A quantum dot of 23 unit cubes in three layers

Layer 1:
· · A · ·
· B C · ·
D E F G ·

Layer 2:
· H I J ·
· K L M N
O P Q R S

Layer 3:
· · · · ·
· T U · ·
· · V W ·

Layers are stacked along z, with x to the right and y up the page. Bound the lowest eigenvalue λ of the continuum −∇² in the union of A to W, with ψ = 0 on its surface. How is the kinetic energy shared between the directions?

Bounds, including the ranges in percent, are rounded outwards (lower ones down, upper ones up). Gaps and those ranges come from the printed bounds.

Enlarging the dot lowers λ, so the enclosing 5×3×3 box gives λ ≥ π²(1/25 + 1/9 + 1/9) ≥ 2.588. The ball of the same volume 23, with a radius just under 1.7642, lies lower too (Faber–Krahn), so λ ≥ π²/1.7642² ≥ 3.171. Along a wall-to-wall chord of length ℓ, the kinetic energy is at least π²/ℓ² per unit probability. Summed over the axis-parallel chords through a point, 1/ℓ² is 1/25 + 1/9 + 1/9 = 59/225 in Q and R; 1/16 + 1/9 + 1/9 = 41/144 in F, K and L; 1/25 + 1/9 + 1/4 = 361/900 in P; 1/9 + 1/9 + 1/4 = 17/36 in C and I; 1/16 + 1/4 + 1/4 = 9/16 in E; 1/9 + 1/4 + 1/4 = 11/18 in B, U and V; and no less in A, D, G, H, J, M, N, O, S, T and W. So λ ≥ 59π²/225 ≥ 2.588.

A plane section, which costs at least its own lowest level (certified separately), can replace two of the chords. Each cube then pays for its section and for the chord normal to it.

normal | sections and their lower bounds | a cheapest cube | λ ≥
x | ACFILQUV 2.72; BEHKPT 4.31; GJMRW 8.00; DO, NS 12.33 | Q: 2.72 + π²/25 | 3.11
y | DEFGOPQRSVW 2.42; BCKLMNTU 3.26; AHIJ 8.10 | F: 2.42 + π²/9 | 3.51
z | HIJKLMNOPQRS 1.93; ABCDEFG 4.30; TUVW 8.58 | K: 1.93 + π²/9 | 3.02

The inscribed 2×2×2 box BCEFKLPQ gives λ ≤ 3π²/4 ≤ 7.403. A better trial state mixes the normalized ground states of four boxes, each extended by zero: u₁ on BCEFKLPQ (2×2×2, level 7.403), u₂ on HIJKLMPQR (3×3×1, level 12.07), u₃ on CFLQUV (1×2×3, level 13.44) and u₄ on FGQRVW (2×1×3, level 13.44). Where they overlap, (∫uᵢuⱼ, ∫∇uᵢ·∇uⱼ) is (0.394, 1.84) for u₁u₂; (0.486, 2.94) for u₁u₃; (0.154, 0.170) for u₁u₄; (0.415, 1.37) for u₂u₃; (0.207, 0.684) for u₂u₄; (0.360, 2.18) for u₃u₄. These are rounded to the safe side, and ψ = 10u₁ + 2u₂ + u₃ + 2u₄ has ∫ψ² ≥ 145.396 and ∫|∇ψ|² ≤ 1014.652, so λ ≤ 6.979.

Hersch's method gives each shared face its own number p, and adds p∫ψ² over that face to the energy on one side and −p∫ψ² on the other, which changes nothing in total. Each cube then separates into intervals with these Robin coefficients at their ends (∞ at walls), and λ is at least the lowest cube's level. The table gives each interval's two coefficients and its ground state, with rounded constants and coordinates measured within the cube, and adds up the exact levels, each rounded down.

cube | x ends: ground state | y | z | level ≥
A | (∞, ∞): sin(πx) | (−1.8, ∞): sinh(1.68(1−y)) | (∞, −1.6): sinh(1.43z) | 9.86 − 2.82 − 2.04 = 5.00
B | (∞, −0.5): sin(1.17x) | (0.1, ∞): sin(1.63(1−y)) | (∞, −0.6): sin(1.05z) | 1.35 + 2.66 + 1.10 = 5.11
C | (0.5, ∞): sin(1.84(1−x)) | (0, 1.8): cos(1.04y) | (∞, −0.8): sin(0.759z) | 3.37 + 1.09 + 0.57 = 5.03
D | (∞, −2.7): sinh(2.67x) | (∞, ∞): sin(πy) | (∞, 0): sin(πz/2) | −7.16 + 9.86 + 2.46 = 5.16
E | (2.7, −0.1): sin(1.09x + 0.39) | (∞, −0.1): sin(1.50y) | (∞, −0.4): sin(1.26z) | 1.19 + 2.26 + 1.59 = 5.04
F | (0.1, 1.8): sin(1.11(1−x) + 0.55) | (∞, 0): sin(πy/2) | (∞, −0.5): sin(1.17z) | 1.22 + 2.46 + 1.35 = 5.03
G | (−1.8, ∞): sinh(1.68(1−x)) | (∞, ∞): sin(πy) | (∞, −1.5): sinh(1.29z) | −2.82 + 9.86 − 1.66 = 5.38
H | (∞, −0.9): sin(0.542x) | (−2.3, ∞): sinh(2.25(1−y)) | (∞, ∞): sin(πz) | 0.29 − 5.06 + 9.86 = 5.09
I | (0.9, 2.1): cos(1.49x − 0.54) | (−1.6, ∞): sinh(1.43(1−y)) | (1.6, ∞): sin(2.20(1−z)) | 2.23 − 2.04 + 4.83 = 5.02
J | (−2.1, ∞): sinh(2.03(1−x)) | (−1.1, ∞): sinh(0.553(1−y)) | (∞, ∞): sin(πz) | −4.12 − 0.31 + 9.86 = 5.43
K | (∞, −0.5): sin(1.17x) | (0.4, 2.3): sin(1.34(1−y) + 0.53) | (0.6, 2): cos(1.38z − 0.41) | 1.35 + 1.78 + 1.89 = 5.02
L | (0.5, 2): cos(1.34x − 0.36) | (0.2, 1.6): cos(1.13y − 0.18) | (0.8, 1.8): cos(1.42z − 0.51) | 1.79 + 1.27 + 2.00 = 5.06
M | (−2, 2.3): sinh(1.99(1−x) + 1.3) | (−0.8, 1.1): sinh(0.727(1−y) + 0.79) | (∞, ∞): sin(πz) | −3.98 − 0.53 + 9.86 = 5.35
N | (−2.3, ∞): sinh(2.25(1−x)) | (−0.9, ∞): sin(0.542(1−y)) | (∞, ∞): sin(πz) | −5.06 + 0.29 + 9.86 = 5.09
O | (∞, −2.7): sinh(2.67x) | (∞, ∞): sin(πy) | (0, ∞): cos(πz/2) | −7.16 + 9.86 + 2.46 = 5.16
P | (2.7, −0.6): sin(0.529x + 0.19) | (∞, −0.4): sin(1.26y) | (0.4, ∞): sin(1.79(1−z)) | 0.28 + 1.59 + 3.20 = 5.07
Q | (0.6, 1.2): cos(1.23x − 0.45) | (∞, −0.2): sin(1.43y) | (0.5, 1.4): cos(1.23z − 0.39) | 1.50 + 2.05 + 1.52 = 5.07
R | (−1.2, 2.9): sinh(1.08(1−x) + 0.39) | (∞, 0.8): sin(1.96y) | (1.5, 1.5): cos(1.54z − 0.77) | −1.17 + 3.83 + 2.37 = 5.03
S | (−2.9, ∞): sinh(2.88(1−x)) | (∞, 0.9): sin(1.99y) | (∞, ∞): sin(πz) | −8.31 + 3.97 + 9.86 = 5.52
T | (∞, −1.3): sinh(0.978x) | (∞, ∞): sin(πy) | (−2, ∞): sinh(1.92(1−z)) | −0.96 + 9.86 − 3.67 = 5.23
U | (1.3, ∞): sin(2.12(1−x)) | (0.5, ∞): sin(1.84(1−y)) | (−1.8, ∞): sinh(1.68(1−z)) | 4.49 + 3.37 − 2.82 = 5.04
V | (∞, 1.8): sin(2.25x) | (∞, −0.5): sin(1.17y) | (−1.4, ∞): sinh(1.14(1−z)) | 5.04 + 1.35 − 1.31 = 5.08
W | (−1.8, ∞): sinh(1.68(1−x)) | (∞, ∞): sin(πy) | (−1.5, ∞): sinh(1.29(1−z)) | −2.82 + 9.86 − 1.66 = 5.38

Hence λ ≥ 5.00, set by A, which beats the planes' 3.51. Subdividing tightens this. Each row below uses the optimal p on its grid for the lower bound, and Rayleigh–Ritz with piecewise triquadratic functions for the upper one. Graded parts grow as 1:3:5 from both ends.

parts per side | numbers p | functions | lower | upper | gap/upper | time
1 | 37 | 77 | 5.08 | 5.84 | 13% | 10 ms
2 equal | 424 | 1003 | 5.24 | 5.72 | 8.4% | 50 ms
4 equal | 3904 | 9815 | 5.43 | 5.67 | 4.2% | 1.0 s
4 graded | 3904 | 9815 | 5.49 | 5.66 | 3.0% | 1.1 s
6 graded | 13752 | 35267 | 5.562 | 5.642 | 1.4% | 14 s

Let T be the ground state's kinetic energy along one axis. Multiplying that term by t is the same as dividing lengths along the axis by √t, and the new level is at most 5.642 + (t − 1)T.

axis | t | lower | upper | hence
x | 0.64 | 4.84 | 4.98 | T ≤ 2.23
x | 1.44 | 6.17 | 6.36 | T ≥ 1.20
y | 0.64 | 4.76 | 4.91 | T ≤ 2.45
y | 1.44 | 6.27 | 6.45 | T ≥ 1.42
z | 0.64 | 4.72 | 4.87 | T ≤ 2.57
z | 1.44 | 6.29 | 6.47 | T ≥ 1.47

With 5.562 ≤ λ ≤ 5.642, T is 21% to 41% of λ along x (the best trial state has 30.7%), 25% to 45% of λ along y (the best trial state has 34.1%) and 26% to 47% of λ along z (the best trial state has 35.2%).